Ising model on the triangular lattice, with J₁, J₂, J₄, J₅, J₆ and h

The infinite triangular lattice consists of the integer points (x, y), with metric R² = x² + xy + y². Each site has a spin σ = ±1, and H = Σ J σᵢσⱼ − Σ h σᵢ, counting each pair once, with couplings labelled by symmetry class.

class | R² | example | pairs per site
1 | 1 | (0,0) to (1,0) | 3
2 | 3 | (0,0) to (1,1) | 3
4 | 7 | (0,0) to (2,1) | 6
5 | 9 | (0,0) to (3,0) | 3
6 | 12 | (0,0) to (2,2) | 3

Bound the ground-state energy per site, E₀, for (J₁, J₂, J₄, J₅, J₆, h) = (8, 1, −2, 1, 1, 51) and (−6, 1, 1, −1, 1, 2).

With spatial averages M = ⟨σ⟩ and C = ⟨σᵢσⱼ⟩, the energy per site is E = 3J₁C₁ + 3J₂C₂ + 6J₄C₄ + 3J₅C₅ + 3J₆C₆ − hM. An inequality that holds in every state of a small cluster can be averaged over all the cluster's symmetry images. That makes it a linear constraint on these moments in any configuration, periodic or not. Below, a, b, c, … are the values on a cluster's sites, in order, and brackets give the classes of their pairs. Each step adds a constraint that the last optimum violates, and minimizes E again. The steps were picked from a wider search, with the final certificate known.

For (8, 1, −2, 1, 1, 51), E = −51M + 24C₁ + 3C₂ − 12C₄ + 3C₅ + 3C₆. Term by term, E ≥ −96 at the moments (M, C₁, C₂, C₄, C₅, C₆) = (1, −1, −1, 1, −1, −1).
On the pair a (0,0), b (1,0) [in class 1], L₁ = ⟨(1−a)(1−b)⟩ = 1 − 2M + C₁ ≥ 0. It was −2 at the last optimum; now linear programming gives E ≥ −48 at (1, 1, −1, 1, −1, −1).
On (0,0), (2,2) [in class 6], L₂ = ⟨(1−a)(1−b)⟩ = 1 − 2M + C₆ ≥ 0. It was −2; now E ≥ −45 at (0, −1, −1, 1, −1, −1).
On the triangle a (0,0), b (2,1), c (1,2) [bc in class 1; ab, ac in 4], ⟨(b+c−a)²⟩ = 3 + 2C₁ − 4C₄ ≥ 1, as the sum is odd, so L₃ = 1 + C₁ − 2C₄ ≥ 0. It was −2; now E ≥ −42 at (1, 1, −1, 1, −1, 1).
On (0,0), (3,0) [in class 5], L₄ = ⟨(1−a)(1−b)⟩ = 1 − 2M + C₅ ≥ 0. It was −2; now E ≥ −36 at (1, 1, −1, 1, 1, 1).
On (0,0), (1,1) [in class 2], L₅ = ⟨(1−a)(1−b)⟩ = 1 − 2M + C₂ ≥ 0. It was −2; now E ≥ −33 at (0, −1, −1, 0, −1, −1).
On (2,−2), (−2,0), (0,2) [all pairs in class 6], (a+b+c)² ≥ 1 gives L₆ = 1 + 3C₆ ≥ 0. It was −2; now E ≥ −32 at (1/3, −1/3, −1/3, 1/3, −1/3, −1/3).
On a (2,−2), b (−2,0), c (1,0), d (0,2) [ac, cd in 2; bc in 5; ab, ad, bd in 6], ⟨(a+b+c+d−1)²⟩ = 5 − 8M + 4C₂ + 2C₅ + 6C₆ ≥ 1, so L₇ = 2 − 4M + 2C₂ + C₅ + 3C₆ ≥ 0. It was −4/3; now E ≥ −63/2 at (1/2, 0, 0, 1/2, 0, 0).
On a (2,−1), b (0,0), c (3,0), d (2,2), e (0,3) [ab, ac, cd, de in 2; ad, bc, be, ce in 5; ae, bd in 6], ⟨(a+b+c+d+e−2)²⟩ = 9 − 20M + 8C₂ + 8C₅ + 4C₆ ≥ 1, so L₈ = 2 − 5M + 2C₂ + 2C₅ + C₆ ≥ 0. It was −1/2; now E ≥ −156/5 at (3/5, 1/5, 1/5, 3/5, 1/5, 1/5).
On the centred hexagon a (2,−1), b (0,0), c (3,0), d (1,1), e (−1,2), f (2,2), g (0,3) [ab, ac, ad, bd, be, cd, cf, de, df, dg, eg, fg in 2; ae, af, bc, bg, cg, ef in 5; ag, bf, ce in 6], ⟨(a+b+c+d+e+f+g−4)²⟩ = 23 − 56M + 24C₂ + 12C₅ + 6C₆ ≥ 1, so L₉ = 11 − 28M + 12C₂ + 6C₅ + 3C₆ ≥ 0. It was −8/5; now E ≥ −216/7 at (5/7, 3/7, 3/7, 5/7, 3/7, 3/7).
The certificate is E + 216/7 = 18L₁ + (33/14)L₂ + 6L₃ + (12/7)L₄ + (3/7)L₅ + (3/14)L₉, in which no term is negative. From above, a search of periodic cells suggests σ = −1 only where 2x − y ≡ 0 mod 7 (7-site √7×√7 cell). Per cell 6 of 21, 6 of 21, 6 of 42, 6 of 21 and 6 of 21 pairs are antiparallel, which matches the optimum, so E₀ = −216/7.
Relative to the ordering energy (a uniformly random configuration’s energy minus this one’s), 216/7, the gap went 211%, 56%, 46%, 36%, 17%, 6.9%, 3.7%, 2.1%, 1.1%, 0, and dropping one constraint reopens it to 114% (L₁), 10% (L₂), 28% (L₃), 4.7% (L₄), 0.46% (L₅) or 1.1% (L₉). For general couplings the multipliers are 3J₁ + 3J₄ on L₁, (24J₆ + 3h − 18J₁ − 18J₂ − 18J₄ − 18J₅)/14 on L₂, −3J₄ on L₃, (3J₅ + 3h − 18J₁ − 18J₂ − 18J₄ − 18J₆)/7 on L₄, (6h − 36J₁ − 15J₂ − 36J₄ − 36J₅ − 36J₆)/7 on L₅ and (6J₁ + 6J₂ + 6J₄ + 6J₅ + 6J₆ − h)/14 on L₉. Varying h alone, the proof holds for 101/2 ≤ h ≤ 54. Above 54 the structure is beaten by σ = +1 everywhere, with moments (1, 1, 1, 1, 1, 1).

For (−6, 1, 1, −1, 1, 2), E = −2M − 18C₁ + 3C₂ + 6C₄ − 3C₅ + 3C₆. With L₁ to L₉, E ≥ −31 at (0, 1, −1, −1, 1, −1/3).
On (0,0), (1,0), (1,1) [ab, bc in 1; ac in 2], (a−b+c)² ≥ 1 gives L₁₀ = 1 − 2C₁ + C₂ ≥ 0. It was −2; now E ≥ −77/3 at (1/3, 1, 1, −1, 1, −1/3).
On (0,0), (1,0), (2,1) [ab in 1; bc in 2; ac in 4], (a−b+c)² ≥ 1 gives L₁₁ = 1 − C₁ − C₂ + C₄ ≥ 0. It was −2; now E ≥ −53/3 at (1/3, 1/3, −1/3, −1, 1, −1/3).
On (0,0), (3,0), (0,1) [ac in 1; bc in 4; ab in 5], (b+c−a)² ≥ 1 gives L₁₂ = 1 − C₁ + C₄ − C₅ ≥ 0. It was −4/3; now E ≥ −41/3 at (1/3, 1, 1, 1, 1, −1/3).
On the sites of L₇, ⟨(a+b−c+d−1)²⟩ = 5 − 4M − 4C₂ − 2C₅ + 6C₆ ≥ 1, so L₁₃ = 2 − 2M − 2C₂ − C₅ + 3C₆ ≥ 0. It was −8/3, but (1/3, 5/9, 1/9, −1/3, 1/9, −1/3) still reaches −41/3.
On a (1,−2), b (0,0), c (3,0), d (0,1) [bd in 1; ab in 2; ad, cd in 4; bc in 5; ac in 6], ⟨(a−b+c+d−1)²⟩ = 5 − 4M − 2C₁ − 2C₂ + 4C₄ − 2C₅ + 2C₆ ≥ 1, so L₁₄ = 2 − 2M − C₁ − C₂ + 2C₄ − C₅ + C₆ ≥ 0. It was −4/9; now E ≥ −93/7 at (1/7, 13/21, 5/21, −1/7, 5/21, −1/3).
On a (1,0), b (2,0), c (3,0), d (0,1), e (3,1), f (0,3), g (1,3), add these lines, whose means follow the arrows:
  −2(ad + ce) − 4(ab + bc) → −12C₁
  2(ae + cd) + af + cg + dg + ef → 8C₄
  −(ag + cf) − 2de → −4C₅
  2ac − (df + eg) → 0, in a further class 3, with R² = 4
Over 2⁷ states the least sum is −8, so L₁₅ = 2 − 3C₁ + 2C₄ − C₅ ≥ 0. It was −8/21; now E ≥ −263/21 at (1/3, 13/21, 5/21, −1/7, −1/7, −1/3).
On (0,0), (1,0), (2,0) [ab, bc in 1; ac in 3], (a−b+c)² ≥ 1 gives 1 − 2C₁ + C₃ ≥ 0. On a (1,−1), b (−2,0), c (0,0), d (0,2) [ac in 1; bc, cd in 3; ab, ad in 4; bd in 6], ⟨(a+b−c+d−1)²⟩ = 5 − 4M − 2C₁ + 4C₄ + 2C₆ − 4C₃ ≥ 1, so 2 − 2M − C₁ + 2C₄ + C₆ − 2C₃ ≥ 0. Adding these two with weights 2 and 1 cancels C₃ and leaves L₁₆ = 4 − 2M − 5C₁ + 2C₄ + C₆ ≥ 0. It was −8/21; now E ≥ −37/3 at (1/3, 5/9, 1/9, −1/9, 1/9, −1/3).
The certificate is E + 37/3 = (1/3)L₆ + 4L₁₀ + (1/2)L₁₃ + (5/2)L₁₅ + (1/2)L₁₆. Take σ = −1 only where y ≡ 0, 1 mod 6 (6-site cell). Per cell 4 of 18, 8 of 18, 20 of 36, 8 of 18 and 12 of 18 pairs are antiparallel, which matches the optimum, so E₀ = −37/3.
Relative to the ordering energy, 37/3, the gap went 151%, 108%, 43%, 11%, 11%, 7.7%, 1.5%, 0, and dropping one constraint reopens it to 4.6% (L₆), 54% (L₁₀), 11% (L₁₃), 7.7% (L₁₅) or 1.5% (L₁₆). The simpler choice of σ = −1 only where y ≡ 0, 1 mod 5 (5-site cell) has moments (1/5, 7/15, −1/15, −1/3, −1/15, −1/3), so the certificate's nonzero terms are L₁₃ = 4/5 and L₁₆ = 4/15, and it lies (1/2)·(4/5) + (1/2)·(4/15) = 8/15 above the lower bound.

The searches whose results were kept took 1 s.